A two-dimensional donor with Rashba and Dresselhaus couplings, in a Zeeman field

In effective atomic units, H = ½p² + 2σ_xp_y − 0.1σ_z − 1/r, with Pauli matrices σ. The Rashba and Dresselhaus constants are 1 and 1, with x along [110]. Enclose E, the lowest level with J_z = L_z + σ_z/2 ≡ −1/2 mod 2, in the 2D continuum.

Bounds, including intermediate ones, are rounded outwards (lower ones down, upper ones up). Gaps and percentages come from the printed numbers.

Without the attraction, H₀ has the lowest band ½p² − √((2p_y)² + 0.1²). At its minimum the spin makes an angle with the field whose cosine is 0.025, and the energy is E₀ = −2²/2 − 0.1²/8 = −2.00125.

Absorbing the coupling into a matrix gauge field costs at most 4/2, so the diamagnetic inequality gives E ≥ −2 − 2 − 0.1 = −4.1. Giving 0.245p² to the attraction puts its lowest level in this sector, n = 1/2, at −2/0.49. Then the band of H₀ − 0.245p² starts at −2²/1.02 − 0.51·0.1²/8 ≥ −3.923. Together, E ≥ −8.005. From above, the trial function e^(−λr) with n, m, spin = 1/2, 0, ↓ has ⟨H⟩ = 0.5λ² − 2λ + 0.1, and λ = 2 gives E ≤ −1.9.

To prove E ≥ ε, show that H − ε has no negative eigenvalue. For a share t of the kinetic energy, write H − ε = [t(p² + λ²)/2 − 1/r] + W. The bracket is diagonal in the Sturmians, which are Coulomb functions with the common exponent λ and ⟨1/r⟩ = 1. Its entries are tλn − 1, with n = radial nodes + |m| + ½, so only the first few are negative. If W ≥ 0, then W ≥ WP(PWP)⁻¹PW for any projector P (Aronszajn), and with P on a few Sturmians that leaves a finite matrix. For one function φ, with w = ⟨s, Wφ⟩ on each Sturmian s, the determinant changes sign, so that one negative eigenvalue is lifted, if ⟨φ, Wφ⟩ + Σw²/(tλn − 1) < 0. Sturmians left out of a table have w = 0.

Take t = 0.38, λ = 3 and ε = −5. Then the band of H₀ − 0.19p² starts at −2²/1.24 − 0.62·0.1²/8 ≥ −3.22659. That is at least ε + tλ²/2 = −3.29, so W ≥ 0. For the single Sturmian φ with n, m, spin = 1/2, 0, ↓,
  Wφ = [0.93/r + 0.5 + 2σ_xp_y − 0.1σ_z]φ.
The table has each operator's element between s and φ at λ = 1. By scaling, w is their sum with the weights 0.5/3 ≈ 0.16667, 2 and −0.1/3 ≈ −0.033333, plus 0.93 for s = φ.
s (n, m, spin) | overlap | σ_xp_y | σ_z | w | tλn − 1 | w²/(tλn − 1)
1/2, 0, ↓ | 1/2 | 0 | −1/2 | 1.030 | −0.43 | −2.467
3/2, 0, ↓ | −1/2 | 0 | 1/2 | −0.1000 | 0.71 | 0.01408
3/2, 1, ↑ | 0 | √2/4 | 0 | 0.7071 | 0.71 | 0.7042
3/2, −1, ↑ | 0 | −√2/4 | 0 | −0.7071 | 0.71 | 0.7042
The last column and ⟨φ, Wφ⟩ = 1.030 add up to −0.015 < 0. That lifts the bracket's only negative entry, so E ≥ −5.

A mixture φ = Σ c·s does better, at t = 0.3, λ = 3 and ε = −4.3. Then the band of H₀ − 0.15p² starts at −2²/1.4 − 0.7·0.1²/8 ≥ −2.85802. That covers ε + tλ²/2 = −2.95. With ⟨X⟩ for ⟨s, Xφ⟩ at λ = 3,
  w = ⟨s, Wφ⟩ = 2.1·n·c − 0.2⟨1⟩ + 2⟨σ_xp_y⟩ − 0.1⟨σ_z⟩.
s (n, m, spin) | c | ⟨1⟩ | ⟨σ_xp_y⟩ | ⟨σ_z⟩ | w | tλn − 1 | w²/(tλn − 1)
1/2, 0, ↓ | 6 | 1.0000 | −0.70711 | −1.0000 | 4.7858 | −0.55 | −41.643
3/2, 0, ↓ | 0 | −1.0000 | 0 | 1.0000 | 0.10000 | 0.35 | 0.0286
3/2, 1, ↑ | −1 | −0.50000 | 2.1213 | −0.50000 | 1.2426 | 0.35 | 4.4116
3/2, −1, ↑ | 1 | 0.50000 | −2.1213 | 0.50000 | −1.2426 | 0.35 | 4.4116
5/2, 0, ↓ | 0 | 0 | 0.70711 | 0 | 1.4142 | 1.25 | 1.6000
5/2, 1, ↑ | 0 | 0.288675 | 0 | 0.288675 | −0.086603 | 1.25 | 0.00600
5/2, −1, ↑ | 0 | −0.288675 | 0 | −0.288675 | 0.086603 | 1.25 | 0.00600
5/2, 2, ↓ | 0 | 0 | −0.86603 | 0 | −1.7321 | 1.25 | 2.4001
5/2, −2, ↓ | 0 | 0 | −0.86603 | 0 | −1.7321 | 1.25 | 2.4001
Here Σ cw = 26.23 and the last column sums to −26.38. Their total is negative, so E ≥ −4.3.

Now P takes all Sturmians with n ≤ N. The upper bound is Rayleigh–Ritz's in the same shells, with its own λ, and both are checked in interval arithmetic.
N | functions | λ | t | lower | upper | gap/binding | seconds, given λ
1/2 | 1 | 3 | 0.38 | −5.0 | −1.9 | 1.6 | 0.009
3/2 | 4 | 2.9 | 0.31 | −4.27 | −3.50 | 0.39 | 0.009
5/2 | 9 | 2.9 | 0.29 | −4.038 | −3.86 | 0.091 | 0.009
9/2 | 25 | 2.9 | 0.28 | −3.9690 | −3.9609 | 0.0041 | 0.01
13/2 | 49 | 2.9 | 0.28 | −3.96606 | −3.96571 | 1.8e-4 | 0.01
19/2 | 100 | 2.9 | 0.28 | −3.96593660 | −3.9659340 | 1.3e-6 | 0.02
27/2 | 196 | 2.9 | 0.28 | −3.9659357254 | −3.9659357220 | 1.7e-9 | 0.04
The binding energy obeys 1.9646857220 ≤ E₀ − E ≤ 1.9646857254, and relative gaps use its lower end. The earlier lower bounds fall short of the best upper one by 6.8% (diamagnetic inequality), 206% (shared kinetic energy), 53% (one-function projection) and 17% (mixture).

Perturbation theory from −2 adds 0.1 at first order, and −2 (|m| = 1) at second order. Its total, −3.9000, is above the best upper bound by 3.4% of the binding energy.

Keeping only the lowest angular momenta, at N = 13/2 and the same λ, with t searched afresh:
max abs(m) | its weight in ψ at N = 27/2 (uncertified) | lower | upper
0 | 0.5934 | −4.92 | −1.8
1 | 0.3215 | −4.22 | −3.60
2 | 0.0676 | −4.020 | −3.897
3 | 0.0141 | −3.978 | −3.952
4 | 0.0027 | −3.9680 | −3.9632

The best Ritz function's moments (uncertified), with the first trial's in brackets, are ⟨1/r⟩ ≈ 3.95 (4.00), ⟨r⟩ ≈ 0.508 (0.500), ⟨σ_xp_y⟩ ≈ −2.03 (0) and ⟨σ_z⟩ ≈ −0.328 (−1.00).

Varying the Zeeman field:
Zeeman field | E₀ | binding at least | at most
0 | −2 | 1.9999 | 2.0001
0.05 | −2.000 | 1.9823 | 1.9824
0.1 | −2.00125 | 1.9646 | 1.9647
0.2 | −2.005 | 1.9294 | 1.9295
0.4 | −2.02 | 1.8597 | 1.8598

The sector's lowest level of H + gσ_z is concave in g, and its slope is the mean ⟨σ_z⟩. So the chords between lower bounds at ±g and E ≤ −3.9659357220 enclose that mean.
g | lower at g | lower at −g | mean ≥ | ≤
0.03 | −3.9758822995 | −3.9562253806 | −0.3316 | −0.3236
0.003 | −3.9669197804 | −3.9649540326 | −0.32802 | −0.32722
0.0003 | −3.9660340246 | −3.9658374497 | −0.32768 | −0.32757